Bounding an observable with 2-RDM conditions: 8 electrons in 6 orbitals of cysteine with its O6–C5–O7–H14 dihedral at 180°

Cysteine (C₃H₇NO₂S, SMILES SCC(N)C(=O)O, with its heavy atoms numbered from the left), turned about its C5–O7 bond so that the dihedral O6–C5–O7–H14 is 180° (from 0°). Bond lengths in Å: C5–O7 1.34; O7–H14 0.97. We keep 8 electrons in 6 atom-centred combinations of RHF/6-31G orbitals, and freeze the other 56. They are 1 = sp(C5→O7), 2 = sp(O7→C5), 3 = sp(O7→H14), 4 = s(H14), 5 = sp(O7), 6 = p(O7).

H = Σ h_pq E_pq + ½ Σ (pq|rs)(E_pq E_rs − δ_qr E_ps), where E_pq = a_p†a_q + b_p†b_q, and a and b annihilate up and down electrons. Our bounds are for this finite model, defined by these rounded integrals, with h_pq = h_qp, (pq|rs) = (qp|rs) = (rs|pq) and all others zero. Repulsion integrals under 10 were replaced by their mean field. All energies are in millihartree.
h11 = −3460, h22 = −5687, h33 = −5731, h44 = −3359, h55 = −5256, h66 = −5027, h12 = −565, h13 = −205, h14 = −86, h15 = −170, h23 = −112, h24 = −212, h25 = −217, h34 = −374, h35 = −216, h36 = 1, h45 = −190
(11|11) = 795, (11|22) = 555, (11|33) = 427, (11|44) = 290, (11|55) = 397, (11|66) = 441, (22|22) = 1049, (22|33) = 826, (22|44) = 417, (22|55) = 732, (22|66) = 753, (33|33) = 1052, (33|44) = 546, (33|55) = 730, (33|66) = 747, (44|44) = 802, (44|55) = 391, (44|66) = 413, (55|55) = 891, (55|66) = 688, (66|66) = 721
(12|12) = 17, (15|15) = 12, (16|16) = 14, (23|23) = 76, (25|25) = 60, (26|26) = 73, (34|34) = 18, (35|35) = 59, (36|36) = 72, (45|45) = 12, (56|56) = 82
(11|12) = 36, (11|13) = −19, (11|14) = −19, (11|15) = −48, (11|23) = 18, (11|24) = 21, (11|25) = 29, (11|35) = −27, (11|45) = 10, (22|12) = 16, (22|13) = 14, (22|23) = 24, (22|24) = 43, (22|25) = 58, (22|34) = −29, (22|35) = −31, (22|45) = 25, (33|12) = −10, (33|13) = 35, (33|15) = 20, (33|23) = 28, (33|24) = 21, (33|25) = −30, (33|35) = 58, (44|13) = 19, (44|14) = −12, (44|23) = 17, (44|24) = −14, (44|25) = −25, (44|34) = 41, (44|35) = 29, (44|45) = −48, (55|12) = −12, (55|13) = 23, (55|15) = 34, (55|23) = −69, (55|24) = 32, (55|25) = 20, (55|34) = −28, (55|35) = 19, (55|45) = 34, (66|13) = 18, (66|15) = 12, (66|24) = 25, (66|25) = 26, (66|34) = −14, (66|35) = 22, (66|45) = 15
(13|35) = 11, (15|23) = −11, (15|35) = 10, (16|26) = 11, (16|56) = 11, (23|25) = −16, (23|35) = −16, (23|45) = −10, (24|25) = 12, (25|35) = −41, (25|45) = 12, (26|36) = 32, (26|56) = 39, (36|56) = 38

We want two-sided bounds on A = n4, the number of electrons in s(H14), in the lowest singlet. Which conditions matter for it? The variational 2-RDM (two-electron reduced density matrix) lower bound, or bootstrap, is a semidefinite program. Its unknowns are the one- and two-body moments (expectation values), and it minimizes ⟨H⟩ under conditions that the true state meets. The moments that it finds, the minimizer, need not be those of any state. They can be taken real, and averaged over spin rotations. We start with the sum rules ⟨N⟩ = 8, ⟨E_pq N⟩ = 8⟨E_pq⟩ and ⟨S²⟩ = 0, and with ⟨O†O⟩ ≥ 0 for every O that removes two electrons (the P condition), adds two (Q) or moves one (G). To bound A, we minimize ⟨A⟩ or ⟨−A⟩ instead, with the ceiling ⟨H⟩ ≤ −24581.80, which is just above the energy of the trial state. At each step we try further conditions, going on to larger ones, up to a limit, if none gains much. We shortlist them by their results, and from that list keep the cheapest that narrows the range at least nine tenths as much as the best. Tables also give the gain in the energy bound.

For orbital 1, say, α1 = a1†a1, β1 = b1†b1, α1′ = 1 − α1, n1 = E11, m1 = 2 − n1, q1 = n1 − 1, S1 is its spin, and z1 and s1 project on zero and single occupation. A configuration lists the number of electrons in each orbital. We compare with a trial state, here the lowest singlet eigenvector, at −24581.810. Its main configurations, with their weights rounded down, are 111122 26.9%, 112022 22.6%, 021122 19.5%, 022022 13.5%, 202022 5.0%, 201122 4.8%. Numbers are computed in floating point unless they are called proved. Proved bounds are rounded outwards. Unproved energies and gains can be off by 1 in their last digit, as we round them so that they add up. Working uses the printed numbers, an expectation value given without working uses the unrounded moments, and a 0 may be a small number rounded.

The trial state has ⟨A⟩ = 0.6584. Adding λA to H, made Hermitian, would change its energy by λ⟨A⟩ − ½χλ² to second order, with χ = 0.669 per hartree. So actual states with a small extra energy g can shift ⟨A⟩ by about √(2χg). P, Q and G bound the energy by −24583.172, which is g = 1.372 below the ceiling, and that suggests a range of ±0.0428. Diagonalizing H + λA for all λ shows that actual singlet states within that g shift it by −0.0426 and +0.0431 at most.

Step 1. The range is 0.6170 to 0.7028, a width of 0.0858. We always look at the end that is further from the trial state's value. Here that is the upper end, the minimizer of ⟨−A⟩. We show a few of the moments, rounded, in units of 10⁻⁴. We mostly pick ones that differ a lot from the trial state's, or that A or a test below depends on.
moment | meaning | trial state | minimizer
n4 | electrons in s(H14) | 6584 | 7028
q3 | excess electrons in sp(O7→H14) | 3451 | 3023
q4 | excess electrons in s(H14) | −3416 | −2972
q2q4 | excess electrons in sp(O7→C5) times excess electrons in s(H14) | −592 | −486
E35 | an electron from sp(O7) to sp(O7→H14) | −65 | −21
E43 | an electron from sp(O7→H14) to s(H14) | 9176 | 9296
E43q1 | an electron from sp(O7→H14) to s(H14), times excess electrons in sp(C5→O7) | −2482 | −2584
Against the trial state, the minimizer changes the terms of H that move no electrons by +9.01. Among the others, it saves most on moving an electron from sp(O7→H14) to s(H14) (−10.17).

In the first two steps we search separately for broken equations ⟨[H, E_pq]⟩ = 0, and may reserve a numbered test for one of them, even if other kinds of test promise more. To find the other numbered tests, we scan thousands of simple inequalities at the minimizer, and pick a few that it breaks, favouring short ones with a large estimated gain.

(1) An eigenstate's energy doesn't change to first order when s(H14) is rotated into sp(O7→H14), so ⟨[H, E34]⟩ = 0. We write out the commutator's largest terms, with the moments as plain numbers, and add the others last.
⟨[H, E34]⟩ = ⟨466.5 q3 − 466.5 q4 − 470 E43m3 − 129 E43 + 409 E43q2 − 220 E43n4 + 76 E23E42 + …⟩ = 466.5(0.3023) − 466.5(−0.2972) − 470(0.293) − 129(0.9296) + 409(0.2571) − 220(0.2938) + 76(−0.5856) + (−76.88) ≈ −58.83, which is impossible.

Erdahl's T2 condition is ⟨O†O + OO†⟩ ≥ 0 for any sum O of products of a creator followed by two annihilators. The three-body terms cancel.
(2) This tests the amplitude for moving an electron from sp(O7→H14) to s(H14) with the T2 operators u = b4†a1a2 and v = b3†a1a2, writing (u,v) for ⟨u†v + vu†⟩.
(u,u) = ⟨α1α2β4′ + α1′α2′β4⟩ = ⟨¼ + ¼ q1q2 − ¼ q1q4 − ¼ q2q4 + ⅓ S1·S2 + ⅓ S1·S4 + ⅓ S2·S4⟩ = 2500 + ¼(−4665) − ¼(494) − ¼(−486) + ⅓(−3969) + ⅓(108) + ⅓(−134) ≈ 0.1
(v,v) = ⟨α1α2β3′ + α1′α2′β3⟩ = ⟨¼ + ¼ q1q2 − ¼ q1q3 − ¼ q2q3 + ⅓ S1·S2 + ⅓ S1·S3 + ⅓ S2·S3⟩ = 2500 + ¼(−4665) − ¼(−503) − ¼(484) + ⅓(−3969) + ⅓(−121) + ⅓(120) ≈ 15.2
(u,v) = ⟨b4†b3 − b4†b3α1 − b4†b3α2⟩ = ⟨−⅙ E43 − ⅓ E43q1 − ⅓ E43q2 − ⅙ E13E41 − ⅙ E23E42⟩ = −⅙(9296) − ⅓(−2584) − ⅓(2571) − ⅙(−3449) − ⅙(−5856) ≈ 5.8
For O = 3u − v, (O,O) = 9(0.1) + 15.2 − 6(5.8) = −18.7, which is impossible. The trial state gives 64.

Braces limit O to some orbitals. Three sets in braces give the orbitals for each of O's three factors. Doublet or quartet limits O to that spin. We can ask that a few orbitals have a positive reduced density matrix, with only the electron numbers and spins that the other orbitals can complete. Its higher moments are new unknowns, shared with any other condition on those orbitals. A triangle inequality says that the probabilities of an occupation pattern on three spin orbitals and of its opposite have a nonnegative sum. The Brillouin conditions are ⟨[H, E_pq]⟩ = 0, which holds in any eigenstate.
A condition's cost is its number of Lagrange multipliers: one for an equation or inequality, and r(r + 1)/2 for each spin block with r rows, which makes 2034 for P, Q and G.
To search for good orbitals for a type of condition, we estimate the gains of many choices for the end that we look at, solve with up to three of the most promising, and list the best for that end. Other candidates may just take the orbitals of a numbered test. In all we solve with 13 conditions, and list 7.
condition | cost | energy gain | least ⟨A⟩ | greatest ⟨A⟩ | width
(1) alone | 1 | 0.000 | 0.6457 | 0.6743 | 0.0286
(2) with any coefficients | 3 | 0.007 | 0.6170 | 0.7025 | 0.0855
Brillouin conditions | 15 | 0.000 | 0.6514 | 0.6692 | 0.0178
quartet T2 on {1,2,4} | 45 | 0.056 | 0.6178 | 0.7017 | 0.0839
density matrix of {1,2,3} | 91 | 0.474 | 0.6246 | 0.6940 | 0.0694
T2 on {3,4}†{1,2}{1,2,3} | 157 | 0.081 | 0.6181 | 0.7013 | 0.0832
all triangle inequalities | 440 | 0.002 | 0.6170 | 0.7027 | 0.0857
The Brillouin conditions close 0% of the energy gap, but 79% of the range. We keep the Brillouin conditions.

Step 2. We look at the upper end, the minimizer of ⟨−A⟩.
moment | meaning | trial state | minimizer
n4 | electrons in s(H14) | 6584 | 6692
q2q4 | excess electrons in sp(O7→C5) times excess electrons in s(H14) | −592 | −561
S2·S3 | spin correlation of sp(O7→C5) and sp(O7→H14) | 73 | 128
S2·S4 | spin correlation of sp(O7→C5) and s(H14) | −86 | −141
E35 | an electron from sp(O7) to sp(O7→H14) | −65 | −19

(3) An odd number of electrons in sp(C5→O7), sp(O7→C5) and s(H14) leaves a net spin. With Y = q1 + q2 − q4 and T = S1 + S2 + S4, Y + 2Tz is odd, so its square is at least 1, and averaging over rotations gives 3Y² + 4T² ≥ 3.
⟨Y²⟩ = ⟨3 − s1 − s2 − s4 + 2 q1q2 − 2 q1q4 − 2 q2q4⟩ = 30000 − 5326 − 5328 − 5376 + 2(−4652) − 2(573) − 2(−561) = 4642
⟨T²⟩ = ⟨¾ s1 + ¾ s2 + ¾ s4 + 2 S1·S2 + 2 S1·S4 + 2 S2·S4⟩ = ¾(5326) + ¾(5328) + ¾(5376) + 2(−3980) + 2(114) + 2(−141) = 4008.5
⟨3Y² + 4T² − 3⟩ = 3(4642) + 4(4008.5) − 30000 = −40, which is impossible. The trial state gives 122.

(4) This tests the amplitude for moving an electron from sp(O7→C5) to s(H14) with the T2 operators u = b4†a1a2 and v = b2†a1a2.
(u,u) = ⟨α1α2β4′ + α1′α2′β4⟩ = ⟨¼ + ¼ q1q2 − ¼ q1q4 − ¼ q2q4 + ⅓ S1·S2 + ⅓ S1·S4 + ⅓ S2·S4⟩ = 2500 + ¼(−4652) − ¼(573) − ¼(−561) + ⅓(−3980) + ⅓(114) + ⅓(−141) ≈ −1.7, which is already impossible
(v,v) = ⟨α1α2β2′ + α1′α2′β2⟩ = ⟨½ s2 + ⅔ S1·S2⟩ = ½(5328) + ⅔(−3980) ≈ 10.7
(u,v) = ⟨b4†b2 − b4†b2α1 − b4†b2α2⟩ = ⟨−⅓ E42 + ½ E42m2 − ⅓ E42q1 − ⅙ E12E41⟩ = −⅓(−322) + ½(−151) − ⅓(186) − ⅙(−207) ≈ 4.3
For O = 4u − v, (O,O) = 16(−1.7) + 10.7 − 8(4.3) ≈ −51, which is impossible. The trial state gives 88.

T1 is like T2, but for products of three annihilators. T2′ extends T2 by letting each of its two squares add its own single annihilators, on any of the same orbitals, to O.
We solve with 24 conditions, and list 10. From a long list like this one we also drop some at random, but never the best of all for that end.
condition | cost | energy gain | least ⟨A⟩ | greatest ⟨A⟩ | width
(3) alone | 1 | 0.000 | 0.6514 | 0.6691 | 0.0177
(4) alone | 1 | 0.000 | 0.6514 | 0.6690 | 0.0176
T1 on {1,2,4} | 37 | 0.000 | 0.6514 | 0.6692 | 0.0178
quartet T2 on {1,2,4} | 45 | 0.061 | 0.6515 | 0.6686 | 0.0171
(3) for every choice of orbitals | 60 | 0.000 | 0.6514 | 0.6691 | 0.0177
T1 on {1}{2,3,4}{1,2,3,4} | 84 | 0.062 | 0.6516 | 0.6689 | 0.0173
T2′ on {3,4}†{1,2}{1,2,4} | 321 | 0.133 | 0.6516 | 0.6682 | 0.0166
quartet T2 on {1,2,4,5}†{1,2,3,4}{2,3,4,5} | 820 | 0.985 | 0.6546 | 0.6636 | 0.0090
T1 on {1,2,3,4,5} | 875 | 0.549 | 0.6531 | 0.6665 | 0.0134
T2′ on {1,2,3,4}†{1,3}{1,2,3} | 898 | 0.462 | 0.6526 | 0.6667 | 0.0141
We keep quartet T2 on {1,2,4,5}†{1,2,3,4}{2,3,4,5}.

Step 3. We look at the upper end, the minimizer of ⟨−A⟩. The unit is now 10⁻⁵.
moment | meaning | trial state | minimizer
n4 | electrons in s(H14) | 65840 | 66361
z6 | p(O7) empty | 51 | 84
S1·S3 | spin correlation of sp(C5→O7) and sp(O7→H14) | −774 | −1023
S3·S4 | spin correlation of sp(O7→H14) and s(H14) | −38518 | −39334
E35 | an electron from sp(O7) to sp(O7→H14) | −647 | −425

(5) The spin of sp(O7→H14) can couple to p(O7) only while that holds one electron, and S3·S6 is −¾ in a singlet and ¼ in a triplet. So S3·S6 ≤ ¼ s6.
⟨¼ s6 − S3·S6⟩ = ¼(6) − 12 = −10.5, which is impossible. The trial state gives 0.1.

(6) An odd number of electrons in sp(O7→H14) leaves a net spin. With Y = q3 and T = S3 − 2 S6, Y + 2Tz is odd, so 3Y² + 4T² ≥ 3.
⟨Y²⟩ = ⟨1 − s3⟩ = 100000 − 52579 = 47421
⟨T²⟩ = ⟨¾ s3 + 3 s6 − 4 S3·S6⟩ = ¾(52579) + 3(6) − 4(12) ≈ 39404
⟨3Y² + 4T² − 3⟩ = 3(47421) + 4(39404) − 300000 = −121, which is impossible. The trial state gives 2.7.

We solve with 11 conditions, and list 7.
condition | cost | energy gain | least ⟨A⟩ | greatest ⟨A⟩ | width
(5) alone | 1 | 0.039 | 0.6548 | 0.6633 | 0.0085
(6) alone | 1 | 0.010 | 0.6546 | 0.6635 | 0.0089
density matrix of {3,6} | 15 | 0.040 | 0.6548 | 0.6633 | 0.0085
T2 on {6}†{6}{1,2,3,5} | 46 | 0.040 | 0.6548 | 0.6633 | 0.0085
T1 on {1,2,3,4} | 220 | 0.000 | 0.6546 | 0.6636 | 0.0090
quartet T2 on {2,3,6}†{1,3,4,6}{2,3,4,6} | 465 | 0.027 | 0.6547 | 0.6634 | 0.0087
density matrix of {1,2,3,4} | 507 | 0.272 | 0.6561 | 0.6610 | 0.0049
We keep the density matrix of {1,2,3,4}.

For comparison, we add whole conditions to P, Q and G in place of ours.
condition | cost | energy gap | width | width with the Brillouin conditions too
all of T1 | 2695 | 0.497 | 0.0521 | 0.0104
all of T2′ | 30201 | 0.010 | 0.0103 | 0.0020

For the conditions that we kept, the Lagrange multipliers write A and −A as constants plus terms with nonnegative expectation values (sum-of-squares certificates, too long to print). Rounding them and the trial state, checking in exact arithmetic and rounding the result outwards proves 0.6561 ≤ ⟨A⟩ ≤ 0.6611.